Certifying the spin gap of a C₁₀H₁₀ hydrocarbon with one pentagon in the Hubbard model

The molecule is C₁₀H₁₀, with the SMILES C=CC=C1C=CC=C1C=C. Its 10 carbons, numbered in that order, have one π orbital each, and the 10 bonds are 1–2–…–10 and 4–8. The Hamiltonian is H = −t Σ hᵢⱼ + U Σ nᵢ↑nᵢ↓, where hᵢⱼ = Σσ (c†ᵢσ cⱼσ + h.c.) hops along a bond. Here t = 1 and U = 2, so energies are in units of t.

For 10 π electrons in this finite lattice model, E(S) is the lowest energy with total spin S. Which spin lies lowest, and by how much?

Bounds are rounded outwards (lower ones down, upper ones up). Gaps and percentages come from the rounded numbers.

The Hückel levels are −2.276, −1.520, −1.260, −0.766, −0.438, 0.152, 0.913, 1.353, 1.730 and 2.112, so 10 free electrons close a shell below a gap of 0.590. Atom by atom, the frontier orbitals are (0.09, 0.04, −0.07, −0.07, 0.48, 0.28, −0.36, −0.44, 0.24, 0.54) at −0.438 and (0.57, −0.09, −0.56, 0.17, 0.28, −0.21, −0.25, 0.25, 0.04, −0.26) at 0.152. The odd ring on atoms 4, 5, 6, 7 and 8 puts the graph outside Lieb's theorem. The table has the first four of the six possible spins.

S | multiplets | free electrons | E(S) ≤ (Lanczos vector)
0 | 19,404 | −12.52 | −8.256
1 | 29,700 | −11.93 | −7.918
2 | 12,375 | −10.25 | −6.744
3 | 1,925 | −7.64 | −4.966

The trial states suggest Δ = E(1) − E(0) ≈ 0.338, but a positive lower bound on Δ needs a lower bound on E(1) above −8.256. We minimize ⟨H⟩ over moments for which ⟨A†B⟩ is a positive semidefinite matrix, and verify the dual solution in interval arithmetic. The sector enters as ⟨A†Z⟩ = 0 for Z = Σnᵢ − 10 and the total Sᶻ − S and S⁺, which annihilate a multiplet's top state. Rung 0 draws A and B from 1, cᵢσ, nᵢ, nᵢ↑nᵢ↓, cᵢ↑cᵢ↓ and the spins Sᵢ, and each later rung adds a family, all together with adjoints, spin-rotated images and i ↔ j.

rung | added | moments | seconds | E(0) ≥ | E(1) ≥ | Δ ≥ | Δ ≤
0 | – | 335 and 615 | 0.9 | −12.325 | −11.835 | −3.579 | 4.407
1 | nᵢ↓cᵢ↑ on the 10 atoms | 470 and 885 | 1.3 | −8.811 | −8.383 | −0.127 | 0.893
2 | Sᶻᵢcⱼ↑ + S⁻ᵢcⱼ↓ on the 10 bonds | 958 and 1897 | 6.7 | −8.480 | −8.123 | 0.133 | 0.562
3 | nᵢcⱼ↑ on the 10 bonds | 1722 and 3449 | 37 | −8.457 | −8.094 | 0.162 | 0.539

Rung 2 is the first to prove Δ > 0, and the last bracket is 112% as wide as the expected gap. For the other spins, rung 1 without the condition on S⁺ gives E(S) ≥ −7.208 for all S ≥ 2. So the ground state is a singlet, and these bounds put every other spin at least 0.162 higher. The differences of each rung's two lower bounds, 0.428, 0.357 and 0.363 from rung 1 on, are only estimates. At rung 2, a rotation-invariant mixture with only ⟨S²⟩ ≥ 2 has 958 moments and gives E(1) ≥ −8.492, a loss of 0.369. Keeping Sᶻ = 1 but dropping the condition on S⁺ gives −8.124, a loss of 0.001.

Some uncertified moments at rung 3, beside the trial states', are:

moment | S = 0, optimum | S = 0, trial | S = 1, optimum | S = 1, trial
⟨Sᶻ₁⟩ | 0.000 | 0.000 | 0.210 | 0.213
⟨Sᶻ₂⟩ | 0.000 | 0.000 | −0.032 | −0.066
⟨Sᶻ₃⟩ | 0.000 | 0.000 | 0.171 | 0.209
⟨Sᶻ₄⟩ | 0.000 | 0.000 | 0.002 | −0.061
⟨Sᶻ₅⟩ | 0.000 | 0.000 | 0.172 | 0.220
⟨Sᶻ₆⟩ | 0.000 | 0.000 | 0.050 | 0.031
⟨Sᶻ₇⟩ | 0.000 | 0.000 | 0.104 | 0.091
⟨Sᶻ₈⟩ | 0.000 | 0.000 | 0.134 | 0.178
⟨h₁₂⟩ | 1.505 | 1.581 | 1.357 | 1.441
⟨h₂₃⟩ | 1.026 | 0.935 | 1.144 | 1.090
⟨h₃₄⟩ | 1.269 | 1.377 | 1.026 | 1.035
⟨h₄₅⟩ | 0.941 | 0.850 | 1.066 | 1.134
⟨h₄₈⟩ | 0.764 | 0.726 | 0.871 | 0.882
⟨h₅₆⟩ | 1.333 | 1.455 | 1.021 | 0.887
⟨h₆₇⟩ | 1.054 | 0.947 | 1.306 | 1.478
⟨h₇₈⟩ | 1.232 | 1.359 | 0.860 | 0.736
electrons per orbital at −0.766 | 1.833 | 1.851 | 1.749 | 1.896
electrons per orbital at −0.438 | 1.695 | 1.866 | 1.151 | 1.012
electrons per orbital at 0.152 | 0.362 | 0.191 | 0.933 | 0.993
electrons per orbital at 0.913 | 0.109 | 0.102 | 0.174 | 0.114

For other values of U the first rungs give these lower bounds on Δ.

U | E(0) ≤ | E(1) ≤ | difference | rung 1 | rung 2
1 | −10.181 | −9.735 | 0.446 | 0.283 | 0.372
4 | −5.609 | −5.400 | 0.209 | −0.637 | −0.164
8 | −3.196 | −3.080 | 0.116 | −0.717 | −0.225
16 | −1.663 | −1.604 | 0.059 | −0.473 | −0.137